Comparing nine minima of two electrons on four charges 3/4

Two electrons move in the continuum around fixed charges 3/4, 3/4, 3/4 and 3/4. In atomic units Ĥ has their kinetic energy and all Coulomb energies, including C/R among the centres. E(R) is the lowest level of the symmetry named:
(a) X(1), X(2), X(3) and X(4) form a regular tetrahedron of edge R: ¹A₁ of Td
(b) X(1), X(2), X(3) and X(4) go round a rhombus of side R, whose angle at X(1) is 60°: ¹Ag of D2h
(c) X(1), X(2), X(3) and X(4) go round a rhombus of side R, whose angle at X(1) is 75°: ¹Ag of D2h
(d) X(2), X(3) and X(4) are each a distance R from X(1), in three perpendicular directions: ¹A₁ of C3v
(e) X(2), X(3) and X(4) form an equilateral triangle of side R, and X(1) is 3R/2 from each of them: ¹A₁ of C3v
(f) X(2), X(3) and X(4) are each a distance R from X(1), with X(2) and X(3) opposite and X(4) at right angles to them: ¹A₁ of C2v
(g) X(1), X(2) and X(3) form an equilateral triangle of side R, and X(4) is a distance R beyond X(3), on the line from the triangle's centre: ¹A₁ of C2v
(h) X(1), X(2) and X(3) form an equilateral triangle of side R, and X(4) is a distance 2R beyond X(3), on the line from the triangle's centre: ¹A₁ of C2v
(i) X(1), X(2), X(3) and X(4) form a chain with bonds R, bond angles of 120° and a dihedral angle of 0°: ¹A₁ of C2v
How do their minima over R compare?

Bounds are rounded outwards (lower ones down, upper ones up). Differences between minima and their percentages come from the printed bounds.

At sizes chosen from an uncertified scan of each curve, correlated Gaussians give upper bounds. Lower bounds come from Bazley's projection of the repulsion, or from Temple's inequality weighted by the inverse kinetic energy, with Bazley's bound on the next level of the same symmetry. Near each minimum:

curve | C | enclosures of E at sizes R
(a) | 6·(9/16)/1 = 3.375 | [−0.93695571, −0.93695191] at 1.945, [−0.93696707, −0.93696265] at 1.95, [−0.93695881, −0.93695459] at 1.965
(b) | 5·(9/16)/1 + (9/16)/1.732 ≈ 3.137 | [−0.91053585, −0.91053449] at 1.897, [−0.91053948, −0.91053794] at 1.9, [−0.91053707, −0.91053566] at 1.908
(c) | 4·(9/16)/1 + (9/16)/1.2175 + (9/16)/1.5867 ≈ 3.067 | [−0.90739773, −0.90739601] at 1.838, [−0.90740282, −0.90740063] at 1.85, [−0.90739746, −0.90739564] at 1.853
(d) | 3·(9/16)/1 + 3·(9/16)/1.414 ≈ 2.881 | [−0.91955593, −0.91954648] at 1.717, [−0.91957179, −0.91956241] at 1.73, [−0.91955392, −0.91954515] at 1.738
(e) | 3·(9/16)/1 + 3·(9/16)/1.5 = 2.8125 | [−0.9192910, −0.9192790] at 1.693, [−0.9193198, −0.9193054] at 1.7, [−0.9192926, −0.9192792] at 1.723
(f) | 3·(9/16)/1 + 2·(9/16)/1.414 + (9/16)/2 ≈ 2.764 | [−0.90101138, −0.90100207] at 1.711, [−0.9010341, −0.9010236] at 1.72, [−0.90101401, −0.90100451] at 1.735
(g) | 4·(9/16)/1 + 2·(9/16)/1.932 ≈ 2.832 | [−0.8872587, −0.8872463] at 1.811, [−0.8872815, −0.8872692] at 1.83, [−0.8872571, −0.8872439] at 1.84
(h) | 3·(9/16)/1 + (9/16)/2 + 2·(9/16)/2.909 ≈ 2.355 | [−0.8876137, −0.8875986] at 1.705, [−0.8876366, −0.8876235] at 1.72, [−0.8876130, −0.8875999] at 1.732
(i) | 3·(9/16)/1 + 2·(9/16)/1.732 + (9/16)/2 ≈ 2.618 | [−0.86587967, −0.86587250] at 1.707, [−0.86589219, −0.86588504] at 1.72, [−0.86587886, −0.86587034] at 1.728

Scaling lengths by R turns R²Ĥ into a kinetic energy plus R times a fixed potential, so R²E is concave and lies above its chords. The chords through those sizes bound the minimum, and chords through further ones, which are not listed, show that E is higher in the rest of the range given. Where that range is open at one end or both, bounds without the electrons' repulsion cover what remains.

curve | sizes solved | range | R at the minimum | minimum | above (a)
(a) | 11 | all R | 1.945 to 1.965 | [−0.9369770, −0.93696265] | —
(b) | 13 | all R | 1.897 to 1.908 | [−0.9105424, −0.91053794] | [0.02642025, 0.02643906] (±0.036%)
(c) | 13 | all R | 1.838 to 1.853 | [−0.9074101, −0.90740063] | [0.02955255, 0.02957637] (±0.040%)
(d) | 11 | all R | 1.717 to 1.738 | [−0.9195782, −0.91956241] | [0.01738445, 0.01741459] (±0.087%)
(e) | 11 | all R | 1.693 to 1.723 | [−0.919349, −0.9193054] | [0.01761365, 0.0176716] (±0.16%)
(f) | 12 | all R | 1.711 to 1.735 | [−0.901043, −0.9010236] | [0.03591965, 0.0359534] (±0.047%)
(g) | 11 | all R | 1.811 to 1.84 | [−0.887296, −0.8872692] | [0.04966665, 0.0497078] (±0.041%)
(h) | 12 | all R | 1.705 to 1.732 | [−0.887645, −0.8876235] | [0.04931765, 0.0493535] (±0.036%)
(i) | 13 | all R | 1.707 to 1.728 | [−0.8658992, −0.86588504] | [0.07106345, 0.07109196] (±0.020%)

The minima are ordered (a) < (d) < (e) < (b) < (c) < (f) < (h) < (g) < (i). At R = 1.95, (a) is at least 0.01738445 below each of the others anywhere in its range. Nothing is proved about other shapes.